Young-diagram inequalities for the SU(4) ladder with unequal diagonals

For each n ∈ ℤ, the sites aₙ and bₙ have four states (colours), P swaps two sites, and

H = Σₙ [4 [P(aₙ, aₙ₊₁) + P(bₙ, bₙ₊₁)] + 3 P(aₙ, bₙ) + 6 P(aₙ, bₙ₊₁) + 8 P(bₙ, aₙ₊₁)].

Bound the ground-state energy per cell, e, in exact rationals.

Bounds are rounded outwards (lower ones down, upper ones up). The gap and percentages come from the printed bounds.

Averaged over n, let x = ⟨P(aₙ, aₙ₊₁) + P(bₙ, bₙ₊₁)⟩/2, y = ⟨P(aₙ, bₙ)⟩, z = ⟨P(aₙ, bₙ₊₁)⟩ and u = ⟨P(bₙ, aₙ₊₁)⟩, so that e = 8x + 3y + 6z + 8u. A block here is two groups of sites, with one coupling inside each and one between them. The sum P(A) of all swaps in a group equals Σ(column − row) over the boxes of its Young diagram, which has at most four rows and is written by row lengths. The swaps across are P(A; B) = P(A ∪ B) − P(A) − P(B), and α⊗β → γ gives the diagrams of A, B and A ∪ B. A block's lowest level, averaged over its images under the lattice's symmetries, is a linear inequality on the means, and a linear program combines these.

Single bonds give x ≥ −1, y ≥ −1, z ≥ −1 and u ≥ −1, so e ≥ −8 − 3 − 6 − 8 = −25. Such blocks of three or four gain nothing in x, y, z and u alone.

Blocks of up to five sites:
- P(a₁, b₁, a₂, a₃; b₂) is least for [211]⊗[1] → [2111], at −5 + 2 = −3, so x + y + z + u ≥ −3 (the last optimum had −4).
- 2P(a₁, b₁, a₃; a₂, b₂) − P(a₂, b₂) is least for [111]⊗[2] → [2111], at 2(−5 + 3 − 1) − 1 = −7, tied with [21]⊗[11] → [2111] and [21]⊗[2] → [221], so 6x − y + 2z + 4u ≥ −7 (was −11).
- 2P(a₁, b₁, b₃; a₂, b₂) − P(a₂, b₂) is least for [111]⊗[2] → [2111], at 2(−5 + 3 − 1) − 1 = −7, tied with [21]⊗[11] → [2111] and [21]⊗[2] → [221], so 6x − y + 4z + 2u ≥ −7 (was −11).
- 2P(a₁, a₂; b₁) − P(a₁, a₂) is least for [11]⊗[1] → [111], at 2(−3 + 1) − (−1) = −3, tied with [2]⊗[1] → [21], so −x + 2y + 2u ≥ −3.
Then e = (6/5)(x + y + z + u) + (2/5)(6x − y + 2z + 4u) + (6x − y + 4z + 2u) + (8/5)(−x + 2y + 2u) ≥ −18/5 − 14/5 − 7 − 24/5 = −91/5 = −18.2. An optimal point is x = −2/5, y = −4/5, z = −9/10, u = −9/10.

Blocks of six sites:
- P(a₁, b₁, a₃, b₃; a₂, b₂) is least for [211]⊗[2] → [2211], at −5 + 2 − 1 = −4, tied with [22]⊗[11] → [2211], [22]⊗[2] → [222] and [31]⊗[11] → [3111], so 2x + z + u ≥ −2 (was −13/5).
Then e = (3/2)(−x + 2y + 2u) + (19/4)(2x + z + u) + (5/4)z + (1/4)u ≥ −9/2 − 19/2 − 5/4 − 1/4 = −31/2 = −15.5. An optimal point is x = 0, y = −1/2, z = −1, u = −1.

Bring in the uncoupled p = ⟨P(aₙ, aₙ₊₂) + P(bₙ, bₙ₊₂)⟩/2, which must cancel in the end:
- 3P(a₁, a₂, a₃; b₂) − P(a₁, a₂, a₃) is least for [111]⊗[1] → [1111], at 3(−6 + 3) − (−3) = −6, tied with [21]⊗[1] → [211] and [3]⊗[1] → [31], so −2x + 3y + 3z + 3u − p ≥ −6.
- P(a₁, a₂, b₂, b₃; b₁, a₃) is least for [211]⊗[2] → [2211], at −5 + 2 − 1 = −4, tied with [22]⊗[11] → [2211], [22]⊗[2] → [222] and [31]⊗[11] → [3111], so x + y + u + p ≥ −2.
- 2P(a₁, a₃; b₂) − P(a₁, a₃) is least for [11]⊗[1] → [111], at 2(−3 + 1) − (−1) = −3, tied with [2]⊗[1] → [21], so 2z + 2u − p ≥ −3.
Then e = (1/3)(−2x + 3y + 3z + 3u − p) + (2/3)(−x + 2y + 2u) + (2/3)(x + y + u + p) + (13/3)(2x + z + u) + (1/3)(2z + 2u − p) ≥ −2 − 2 − 4/3 − 26/3 − 1 = −15. An optimal point is x = −1/5, y = −3/5, z = −3/5, u = −1, p = −1/5.

All two-group blocks of up to six among seven consecutive sites (ordered a₁, b₁, a₂, …), with 9 unknowns, stay at −15. The uncoupled p was picked with hindsight, by trying subsets of the means in this program's certificate.

From above, take products of antisymmetrized blocks. A swap is −1 inside one, and between blocks its mean is the chance of equal colours. Periods of 1, 2, 3 and 4 cells were searched.
- Single sites, repeated every two cells: give colour 1 to a₁, colour 2 to b₁, colour 3 to a₂ and colour 4 to b₂. Then x = 0, y = 0, z = 0 and u = 0, so e ≤ 0.
- Pairs, repeated every four cells: antisymmetrize b₁a₂ in colours {1, 2}, b₂a₃ in colours {1, 2}, b₃a₄ in colours {3, 4} and b₄a₅ in colours {3, 4}. Then x = (4×0 + 4×1/2)/8 = 1/4, y = (2×0 + 2×1/2)/4 = 1/4, z = 0 and u = −1, so e ≤ −21/4 = −5.25.
- Up to four sites, repeated every two cells: antisymmetrize a₁b₁a₂b₂ in a singlet. Then x = (−2×1 + 2×1/4)/4 = −3/8, y = −1, z = (−1 + 1/4)/2 = −3/8 and u = (−1 + 1/4)/2 = −3/8, so e ≤ −45/4 = −11.25.

Numerically, weighted clusters of 8 sites certify e ≥ −14.219 (3 s), and a matrix-product state of bond dimension 32 certifies e ≤ −12.373 (9 s). The gap between the rational bounds −15 and −45/4 is 3.75, about 20% of the best upper bound's depth below the infinite-temperature energy of 6.25.

The matrix-product state has x = −0.310, y = −0.928, z = −0.403, u = −0.586 and p = 0.314 (uncertified).

With coupling J on the u bonds, e = 8x + 3y + 6z + Ju. Keep to coupled pairs. Other blocks then matter too:
- 2P(b₁, a₂; a₁) − P(b₁, a₂) is least for [11]⊗[1] → [111], at 2(−3 + 1) − (−1) = −3, tied with [2]⊗[1] → [21], so 2x + 2y − u ≥ −3.
- 2P(b₁, b₂; a₁) − P(b₁, b₂) is least for [11]⊗[1] → [111], at 2(−3 + 1) − (−1) = −3, tied with [2]⊗[1] → [21], so −x + 2y + 2z ≥ −3.

J | optimal x, y, z, u | e ≥
0 to 1 | −3/4, −1/2, −1, 1/2 | −27/2 + (1/2)J
1 to 7/2 | −3/5, −4/5, −1, 1/5 | −66/5 + (1/5)J
7/2 to 22/5 | −5/9, −1, −7/9, −1/9 | −109/9 − (1/9)J
22/5 to 13/2 | −1/3, −1, −2/3, −2/3 | −29/3 − (2/3)J
13/2 to 24 | 0, −1/2, −1, −1 | −15/2 − J